A Landau-level droplet of ten spin-polarized fermions at L = 61 with second-level Coulomb repulsion: bounds from smaller clusters

Ten spin-polarized fermions in the plane are restricted to one Landau level, with orbitals of angular momentum 0, 1, 2, … and total angular momentum L = 61, which leaves 212 states. A pair of relative angular momentum m (odd) has the energy V_m = [(2m − 1)!!/(2m)!!] (8m − 3)(8m − 11)/[16(2m − 1)(2m − 3)], which is 1/r in the n = 1 level, scaled. Bound the least interaction energy E.

Bounds are rounded outwards (lower ones down, upper ones up), the certificate's constant down, and the first term of each S(x) up. Gaps come from the printed numbers.

The energy is Σ V_m n_m, where n_m ≥ 0 is the mean number of pairs with that m, so conditions on the n_m bound it from below. The m of the 45 pairs sum to 10/2 times the part of L that isn't in the centre of mass, so Σ m n_m ≤ 10·61/2 = 305, a mean m ≤ 61/9. The optimum, on the convex hull of V_m, is n₅ = 5 and n₇ = 40, with V₅ = 1073/4096 and V₇ ≈ 0.2184, so E ≥ 5·(1073/4096) + 40·0.2184 → 10.04.

The guiding-centre structure factor at wave number √x is a mean square. Averaged over directions, that says S(x) = 5 exp(x/2) + Σ n_m L_m(x) ≥ 0, with Laguerre's L_m. With the first term rounded up, that optimum has S(0.5) ≈ 6.43 + 5·(−0.446) + 40·(−0.518) ≈ −16.5. Imposing it at 19 points up to x = 5 gives 12.30, at n₁ ≈ 11.60, n₅ ≈ 10.96, n₉ ≈ 14.15, n₁₃ ≈ 6.58 and n₁₅ ≈ 1.72 (rounded afterwards). The rounded certificate is V_m ≥ 0.4199 − 0.0183 m + 0.145 L_m(0.5) + 0.00117 L_m(2.5) + 0.000988 L_m(5) for m = 1, 3, …, 61, so E ≥ 45·0.4199 − 0.0183·305 − 0.145·6.43 − 0.00117·17.46 − 0.000988·60.92 ≥ 12.30.

Clusters give another bound. Let e_k(M) be the least energy of k particles with angular momentum M. Any k of the ten have the same energy per pair as the whole, and a mean internal M ≤ 61(k − 1)/9, so the lower convex hull of e_k over all M ≤ 61 bounds that energy. Only M near the mean are listed, but the hull also takes in the others, bounded by diagonalization or by the hull for k − 1.
k = 3, mean M ≤ 122/9: for M = 9 to 18, e₃ ≥ 0.8801, 0.8801, 0.8495, 0.7437, 0.7437, 0.7316, 0.6518, 0.6518, 0.6419, 0.5885. The hull rests on M = 12 and 15, so E ≥ (45/3)·[(13/27)·0.7437 + (14/27)·0.6518] ≥ 10.44.
k = 4, mean M ≤ 61/3: for M = 16 to 25, e₄ ≥ 1.7238, 1.6782, 1.5858, 1.5858, 1.5417, 1.5102, 1.4134, 1.4134, 1.388, 1.3693. The hull rests on M = 18 and 22, so E ≥ (45/6)·[(5/12)·1.5858 + (7/12)·1.4134] ≥ 11.13.
k = 5, mean M ≤ 244/9: for M = 23 to 32, e₅ ≥ 2.8179, 2.7761, 2.697, 2.6742, 2.6184, 2.5606, 2.5345, 2.4551, 2.4479, 2.3977. The hull rests on M = 25 and 30, so E ≥ (45/10)·[(26/45)·2.697 + (19/45)·2.4551] ≥ 11.67.

From above, the best single configuration, in the orbitals 0, 1, 4, 5, 6, 7, 8, 9, 10, 11, has n₁, n₃, …, n₁₅ ≈ 9.07, 8.43, 6.86, 5.12, 3.91, 3.27, 3.16, 2.42 and, from all its unrounded n_m, E ≤ 12.71. Diagonalization gives 8.82, 7.79, 7.36, 5.48, 4.30, 3.47, 2.78, 2.15 and E ≤ 12.59.
bound | largest matrix | E ≥ | gap/12.59 | time
pairs | 1 | 10.04 | 20% | –
pairs and S(x) | 1 | 12.30 | 2.3% | 40 ms
k = 3 | 27 | 10.44 | 17% | 10 ms
k = 4 | 150 | 11.13 | 12% | 30 ms
k = 5 | 1115 | 11.67 | 7.3% | 1 s

For L = 58 to 63, the best of these methods, rerun at each L, put E in [12.58, 12.90], [12.49, 12.79], [12.39, 12.68], [12.30, 12.59], [12.21, 12.52], [12.12, 12.40].